The one-dimensional soft-Coulomb model of [He–H–H]⁺

Three electrons on a continuous line repel by w(r) = 1/√(r² + 1), in atomic units. Fixed nuclei of charges 2, 1 and 1 at x = −2, 0 and 2 attract each with v(x) = −2/√((x + 2)² + 1) − 1/√(x² + 1) − 1/√((x − 2)² + 1). E is the lowest doublet, and E′ the lowest quartet. Nuclear repulsion is not included.

Bounds, including those on v, orbital energies and Onsager's cost, are rounded outwards (lower ones down, upper ones up). Gaps and the percentage recovered come from the printed numbers.

Cutting the line at ±12 with Neumann conditions can only lower E, and v ≥ −0.354 outside. With one, two or three electrons out there, their repulsion dropped and the rest bounded as below, the energy is at least −3.968 − 0.354 = −4.322, −2.309 − 2 × 0.354 = −3.017 or −3 × 0.354 = −1.062. So a lower bound for |x| < 12 holds on the whole line, up to −4.322.

At the nuclei, v(−2) = −2 − 1/√5 − 1/√17 = −2.690, v(0) = −2/√5 − 1 − 1/√5 = −2.342 and v(2) = −2/√17 − 1/√5 − 1 = −1.932. Inside the cuts, orbitals 1 to 4 have energies of at least −2.309, −1.851, −1.425, −1.040. Dropping w gives E ≥ −2 × 2.309 − 1.851 = −6.469.

Onsager: w is positive definite, so the three electrons with countercharges 1.3, 0.8 and 0.6 at −2, 0 and 2 have energy ≥ 0, self-terms included. In place of their repulsion, v becomes −0.7/√((x + 2)² + 1) − 0.2/√(x² + 1) − 0.4/√((x − 2)² + 1), at a cost of ½(3 + 1.3² + 0.8² + 0.6²)w(0) + 1.52w(2) + 0.78w(4) ≤ 3.714. The new levels inside the cuts give E ≥ −2 × 0.675 − 0.463 − 3.714 = −5.527, recovering 62% of w's effect (about 1.51).

A preliminary trial state gives E ≤ −4.95. Bazley's inequality w ≥ P[P(w + c)⁻¹P]⁻¹P − c holds for any projection P and shift c > 0. If P keeps the orbital products with energy under the cutoff −4.95 + 3c, all others stay at or above −4.95, and a finite matrix gives the bound. Projected singly, the pairs in the orbitals (1,1,2), even or odd under exchange, would trade means for harmonic means:
pair | number | ⟨w⟩ | 1/⟨1/(w + 0.2)⟩ − 0.2
(1,1) even | 1 | 0.707 | 0.646
(1,2) odd | 1.5 | 0.530 − 0.112 ≈ 0.418 | 0.384
(1,2) even | 0.5 | 0.530 + 0.112 ≈ 0.642 | 0.561
First order is about −6.469 + 0.707 + 1.5 × 0.418 + 0.5 × 0.642 ≈ −4.814. The cutoff −4.35 keeps 38 doublets and gives −4.969. The best trial state's main configurations in the first eight orbitals have these uncertified weights.
orbitals | energy | in that matrix's lowest state | in the best trial state
(1,1,2) | −2 × 2.309 − 1.851 = −6.469 | 0.7946 | 0.7878
(1,1,3) | −2 × 2.309 − 1.425 = −6.043 | 0.1193 | 0.1194
(1,2,3) | −2.309 − 1.851 − 1.425 = −5.585 | 0.0385 | 0.0401
(1,1,4) | −2 × 2.309 − 1.040 = −5.658 | 0.0359 | 0.0378
(1,2,4) | −2.309 − 1.851 − 1.040 = −5.200 | 0.0041 | 0.0046
(2,2,3) | −2 × 1.851 − 1.425 = −5.127 | 0.0021 | 0.0027
(2,3,3) | −1.851 − 2 × 1.425 = −4.701 | 0.0012 | 0.0015
all others | – | 0.0043 | 0.0061

Rayleigh–Ritz with walls at ±12 gives upper bounds, and gaps are relative to w's effect, 1.51.
c | cutoff | Neumann states | lower | upper | gap | time
0.2 | −4.35 | 38 | −4.969 | −4.955 | 0.93% | 20 ms
0.5 | −3.45 | 115 | −4.9616 | −4.9577 | 0.26% | 30 ms
1 | −1.95 | 460 | −4.95961 | −4.95866 | 0.063% | 0.12 s
1.5 | −0.45 | 1158 | −4.95916 | −4.95884 | 0.021% | 0.75 s
So −4.95916 ≤ E ≤ −4.95884. The trial state has ⟨Σw⟩ ≈ 1.37 and largest natural occupations 1.975, 1.000, 0.021, 0.003, with 1.50, 0.79 and 0.71 electrons nearest to x = −2, 0 and 2.

The same method encloses the other state.
state | bound without w (inside the cuts) | main orbitals and weight | lower | upper | minus E
lowest quartet | −5.585 | (1,2,3), 91% | −4.45893 | −4.45880 | [0.49991, 0.50036]

Moving the three nuclei gives:
spacings | nuclear repulsion | that plus E | E′ − E
1, 1 | 3w(1) + 2w(2) = 3.0157 | [−2.7907, −2.7888] | [0.90583, 0.90821]
1.5, 1.5 | 3w(1.5) + 2w(3) = 2.2966 | [−3.0543, −3.0529] | [0.67504, 0.67677]
2, 2 | 3w(2) + 2w(4) = 1.826712 | [−3.13245, −3.13212] | [0.49991, 0.50036]
2.5, 2.5 | 3w(2.5) + 2w(5) = 1.5064 | [−3.13301, −3.13219] | [0.37528, 0.37676]
3.5, 3.5 | 3w(3.5) + 2w(7) = 1.1070 | [−3.0649, −3.0631] | [0.22893, 0.23109]
So along this path the total has a local minimum between (1.5, 1.5) and (3.5, 3.5).